The transverse-field Ising model on a triangulated polyhedron with 9 vertices, at Γ = 4

With Pauli matrices on 9 sites, H = C − Γ Σ Xᵢ and C = Σ J ZᵢZⱼ over 21 bonds:
J = 1 on the path 1–2–…–9, 1–3, 1–4, 1–5, 2–5, 2–6, 3–6, 4–6, 4–7, 4–8, 5–8, 5–9, 6–9, 7–9
Bound the lowest energy E₀.

Bounds are rounded outwards (lower ones down, upper ones up), and the values g(b) are rounded down before they are summed. Errors come from the printed bounds.

C is least, −7, in 54 configurations, such as {3,5,7} down, which frustrates 1–2, 1–4, 2–6, 4–6, 4–8, 6–9, 8–9. So −7 − 9×4 = −43 ≤ E₀ ≤ −36, the energy with every X = 1. Give each site half of its bonds' energy, of size at most ½Σ|J|. Xᵢ anticommutes with that, so E₀ ≥ −6×√(4² + 2²) − 3×√(4² + 3²) ≥ −41.833. That ignores frustration. Sharing out only 0.6C, and bounding the rest by C's minimum, E₀ ≥ −0.4×7 − 6×√(4² + 1.2²) − 3×√(4² + 1.8²) ≥ −41.016.

No off-diagonal element is positive, so E₀ ≥ min Hψ/ψ over configurations, for any ψ > 0 (Barta). Take ψ = r^(C/2) with r = 0.9. If flipping site i raises C by 2bᵢ, then Hψ/ψ = Σ g(bᵢ) with g(b) = −b/2 − 4×0.9ᵇ, which is at least −5.126 at b = 6, −4.625 at 4, −4.24 at 2, −4 at 0, −3.939 at −2, −4.097 at −4, −4.527 at −6. The worst configuration at each value of C:
C | configurations | down spins of the worst | Hψ/ψ
−7 | 54 | {3,5,7} | g(6) + 2g(4) + 6g(0) ≥ −38.376
−3 | 176 | {2,4,7} | 2g(4) + g(2) + 4g(0) + 2g(−2) ≥ −37.368
1 | 180 | {2,4} | g(6) + g(4) + 2g(0) + 4g(−2) + g(−4) ≥ −37.604
5 | 66 | {3,7} | 2g(4) + 6g(−2) + g(−6) ≥ −37.411
9 | 22 | {4} | g(6) + 4g(−2) + 4g(−4) ≥ −37.27
13 | 12 | {1} | g(4) + 2g(−2) + 5g(−4) + g(−6) ≥ −37.515
21 | 2 | {} | 6g(−4) + 3g(−6) ≥ −38.163
So Barta's bound is E₀ ≥ −38.376.

The eigenvector certifies −37.08726 ≤ E₀ ≤ −37.08725. It has mean X ≈ 0.97, and weight ≈ 0.23 on the 54 minima of C. Optimized Barta and Rayleigh bounds, with sizes counted after symmetry, and errors from that upper end relative to the 1.08725 that it gains below −36:
  log ψ ∝ C (1 parameter): −38.352 (116%) and −37.072 (1.4%)
  a weight per bond (3 parameters): −38.314 (113%) and −37.072 (1.4%)
  + ZᵢZⱼ at distance 2 (6 parameters): −37.163 (7.0%) and −37.08718 (<0.01%)
  + any function of each bᵢ (12 parameters): −37.101 (1.3%) and −37.08725 (<0.01%)
Minimizing ⟨H⟩ subject only to ⟨O†O⟩ ≥ 0 needs no enumeration. It gives −37.111 (2.2%; 20 moments) with O spanned by 1 and single Paulis, −37.111 (2.2%; 47 moments) with bond ZZ too and −37.08741 (0.015%; 283 moments, 1 s) with all bond strings.

The two simple lower bounds at other fields, each retuned, with wC shared out among the sites and the rest bounded by C's minimum:
Γ | w | anticommutation ≥ | r | Barta ≥ | E₀ ≤
0.25 | 0.05 | −9.15 | 0.6 | −8.58 | −8.06
1 | 0.15 | −15.51 | 0.755 | −13.84 | −12.34
3 | 0.45 | −32.52 | 0.875 | −29.87 | −28.39
10 | 1 | −92.51 | 0.9542 | −91.13 | −90.47